Eight quantum particles joined as a tree with three leaves: bounds from springs

Eight distinguishable particles of mass 1 move in the three-dimensional continuum at zero total momentum. They are bonded along 12, 13, 15, 26, 34, 67, 78, and H = Σpᵢ²/2mᵢ + Σ_bonds v(r), with ħ = 1. Bound the ground-state energy E for v = −1/r and v = r.

Bounds are rounded outwards (lower ones down, upper ones up), and the constants in their formulas in the safe direction. Percentages come from the printed numbers.

If the kinetic energy is at least Σap², with each p conjugate to its bond, then E is at least the sum of the lowest levels e(a) of ap² + v. The naive split divides each particle's 1/2m equally among its bonds. Any springs kr²/2 on the bonds give a split that wastes nothing: if their ground state has ⟨r²⟩ = (3/2)D on a bond, then a = kD²/2 and p = Σₗ⟨rₗ·r⟩pₗ/⟨r²⟩ (optimized Hall–Post). In the tables D, a and e are rounded down in turn, and sums count each bond of a row. For k = 1 the normal modes' z = ω² solve (z − 1)(z − 2)(z² − 4z + 2)(z³ − 7z² + 12z − 2) = 0, and are 0.186, 0.586, 1, 2, 2.47, 3.41, 4.34, so Σω = ΣD ≈ 9.11.
bonds | naive a | D | a
12 | 1/6 + 1/4 = 5/12 | 1.24475 | 0.77470
13 | 1/6 + 1/4 = 5/12 | 1.25813 | 0.79144
15 | 1/6 + 1/2 = 2/3 | 1.32561 | 0.87862
26 | 1/4 + 1/4 = 1/2 | 1.27952 | 0.81858
34 | 1/4 + 1/2 = 3/4 | 1.35556 | 0.91877
67 | 1/4 + 1/4 = 1/2 | 1.29317 | 0.83614
78 | 1/4 + 1/2 = 3/4 | 1.35810 | 0.92221

For v = −1/r, scaling gives e(a) = −0.25/a. The best springs obey k ∝ 1/D^(3/2), solved by iteration (0.07 s) and rounded.
bond | naive e | e at k = 1 | tuned k | D | a | e
12 | −0.6000 | −0.3228 | 1 | 1.2575 | 0.7906 | −0.3163
13 | −0.6000 | −0.3159 | 0.94 | 1.3109 | 0.8076 | −0.3096
15 | −0.3750 | −0.2846 | 0.76 | 1.5086 | 0.8648 | −0.2891
26 | −0.5000 | −0.3055 | 0.9 | 1.3485 | 0.8183 | −0.3056
34 | −0.3334 | −0.2722 | 0.67 | 1.6412 | 0.9023 | −0.2771
67 | −0.5000 | −0.2990 | 0.83 | 1.4230 | 0.8403 | −0.2976
78 | −0.3334 | −0.2711 | 0.65 | 1.6737 | 0.9104 | −0.2747
Summing over bonds gives E ≥ −3.2418 (naive), −2.0711 (k = 1) and −2.0700 (tuned k). Parabolas α + 0.0223 kr²/2 that touch v lie above it, so envelope theory gives Σα + (3/2)Σω ≤ −2.7606 + 12.3284 × √0.0223, and E ≤ −0.9195. A Gaussian with variances sD has ⟨H⟩ ≤ 3.0821/s − 4.6534/√s, so E ≤ −1.7564 at s = 1.75. Write it as exp(−ρ²/4s). Any function of this hyperradius ρ sees at most −0.58707∇² − 20.552/ρ in 21 dimensions, the operator that reproduces those terms, so E ≤ −1.7986. On a tree, a product of two-body ground states has no cross terms, so E ≤ 7 e(1) ≤ −1.7500.
Thus −2.0700 ≤ E ≤ −1.7986. Relative to the best upper bound, the three splits fall short by 80%, 15% and 15%, and the envelope misses by 49%. Tuning the springs closes under 1% of the gap left at k = 1.

For v = r, scaling gives e(a) ≥ 2.3381 a^(1/3). The best springs obey k ∝ 1/√D, solved by iteration (0.08 s) and rounded.
bond | naive e | e at k = 1 | tuned k | D | a | e
12 | 1.746 | 2.14737 | 1 | 1.24683 | 0.77729 | 2.14976
13 | 1.746 | 2.16273 | 0.99 | 1.26615 | 0.79355 | 2.16465
15 | 2.042 | 2.23939 | 0.96 | 1.35141 | 0.87662 | 2.23769
26 | 1.855 | 2.18717 | 0.98 | 1.29182 | 0.81771 | 2.18639
34 | 2.124 | 2.27299 | 0.95 | 1.38934 | 0.91687 | 2.27142
67 | 1.855 | 2.20270 | 0.98 | 1.30713 | 0.83720 | 2.20363
78 | 2.124 | 2.27582 | 0.95 | 1.39234 | 0.92084 | 2.27470
Summing over bonds gives E ≥ 13.492 (naive), 15.48817 (k = 1) and 15.48824 (tuned k). Parabolas α + 0.658 kr²/2 that touch v lie above it, so envelope theory gives Σα + (3/2)Σω ≤ 5.470 + 13.481 × √0.658, and E ≤ 16.406. A Gaussian with variances sD has ⟨H⟩ ≤ 3.3703/s + 12.835 √s, so E ≤ 15.533 at s = 0.651. Functions of its hyperradius see at most −0.64197∇² + 2.8344 ρ in 21 dimensions, so E ≤ 15.525. On a tree, a product of two-body ground states has no cross terms, so E ≤ 7 e(1) ≤ 16.367, as e(1) ≤ 2.33811.
Thus 15.48824 ≤ E ≤ 15.525. Relative to the best upper bound, the three splits fall short by 13%, 0.24% and 0.24%, and the envelope misses by 5.7%. Tuning the springs closes under 1% of the gap left at k = 1.